Ground state of 18 particles with the Riesz repulsion 1/r² on a cone

18 identical classical particles lie on the cone z = 2ρ, ρ ≤ 1 (ρ is the distance from the z axis). Each of the 153 pairs adds v = 1/r², with r the straight-line distance. Enclose the lowest energy E₀ over all configurations.

Bounds, including the cost of any other n, are rounded outwards (lower ones down, upper ones up). Gaps come from the printed bounds.

The tangent in r² at r = 1.82 gives v ≥ 0.60379 − 0.091142r² (rounded outwards). All points lie in a ball of squared radius 1.5625, so Σ_pairs r² ≤ 506.25, and E₀ ≥ 46.2. A regular 18-gon at ρ = 1 has the distances 0.347, 0.684, 1, 1.286, 1.532, 1.732, 1.879, 1.97, 2. Unrounded, they give v = 8.29, 2.14, 1.00, 0.605, 0.426, 0.333, 0.283, 0.258, 0.250, so E₀ ≤ 243.

The best of 600 numerical descents (point group Cs), with its particles grouped by place on the meridian, and with distances and energies from the unrounded positions:
particles | ρ | z | azimuths φ (°) | nearest r | Σv within
1 | 0 | 0 | – | 0.677 | 0
2 | 0.303 | 0.605 | 37 216 | 0.605 | 2.729
5 | 0.61 to 0.66 | 1.22 to 1.33 | 18 91 162 235 306 | 0.74 to 0.75 | 12.012
10 | 1 | 2 | 0 37 72 109 144 180 216 253 289 324 | 0.614 | 41.258
Pairs between rows add 4.365 (1 with 2), 2.430 (1 with 3), 2.000 (1 with 4), 11.218 (2 with 3), 6.721 (2 with 4), 35.000 (3 with 4). The total, verified and rounded up, gives E₀ ≤ 117.733.

Let K(x, x′) = Σ_m K_m(s, s′) cos m(φ − φ′), s being the place on the meridian. If each K_m is a positive semidefinite form in a few functions of s, then Σ_ij K, with i = j included, is a sum of squares. Subtracting it and sharing the one-body terms among the pairs gives E₀ ≥ 153 min [v − 2K(x, x′) + W(x) + W(x′)] with W = −K(x, x)/17. With functions adapted to the trial configuration above, a semidefinite program picks K at sampled positions, and the minimum is then bounded rigorously on small cells that cover all positions. Its dual, the relaxed optimum, is a pair distribution that no configuration need have. The table gives its (uncertified) particle count and mean z in zones cut midway between the rows above. Gaps are relative to 18a|v′(a)| = 95.2, with a = 0.615 the median nearest distance.
functions for m = 0, 1, … | relaxed optimum | lower bound | gap | seconds
5 2 1 | 1.28 at ≈0, 2.3 at 0.86, 0.23 at 1.15, 14.19 at 1.99 | 85.5 | 34% | 5.9
6 3 2 2 1 | 1.36 at ≈0, 2.19 at 0.79, 2.63 at 1.22, 11.82 at 2 | 106.9 | 11% | 6.2
8 5 4 3 2 2 1 1 | 1.05 at ≈0, 2.05 at 0.63, 4.66 at 1.28, 10.24 at 2 | 116.55 | 1.2% | 9.7
10 8 7 6 5 4 3 2 1 1 1 | 1 at ≈0, 2.06 at 0.61, 4.94 at 1.29, 10 at 2 | 117.656 | 0.081% | 11
13 11 10 9 8 7 6 5 4 4 3 2 1 1 1 | 1 at ≈0, 2.05 at 0.61, 4.96 at 1.29, 9.99 at 2 | 117.670 | 0.066% | 21

A harmonic costs nothing on a thin ring where its own sum vanishes. On the trial's largest row, the unrounded angles give Σ_ij cos m(φ − φ′) = 9×10⁻⁶, 0.002, 0.001, 5×10⁻⁷, 0.01, 3×10⁻⁷, 0.01, 0.03, 0.0009, 99.83, 0.0009, 0.07, 0.03, 4×10⁻⁵ for m = 1 to 14. Most of the best kernel's gap of 0.063 is lost in passing from sampled positions to whole cells.

The number n of particles with z < 1.6875 is 8 in the trial and 8.01 in the best kernel's relaxed optimum. Once n is fixed, pairs with two, one or no particles there can have separate minima. For n = 8 a new kernel gives 28 × 0.744571 + 80 × 0.778568 + 45 × 0.767823 ≥ 117.685. One more kernel is made for n = 0 to 7 together and one for n = 9 to 18 together (51 s in all), and each n takes the best bound from any kernel, the earlier ones included:
n | E, at least
0 to 5 | 124.271
6 | 121.825
7 | 119.119
8 | 117.685
9 | 118.987
10 | 121.246
11 to 18 | 123.517
Every ground state thus has n = 8, and any other n costs at least 1.2 more. In all, 117.685 ≤ E₀ ≤ 117.733, a gap of 0.050% against the tangent's 75%.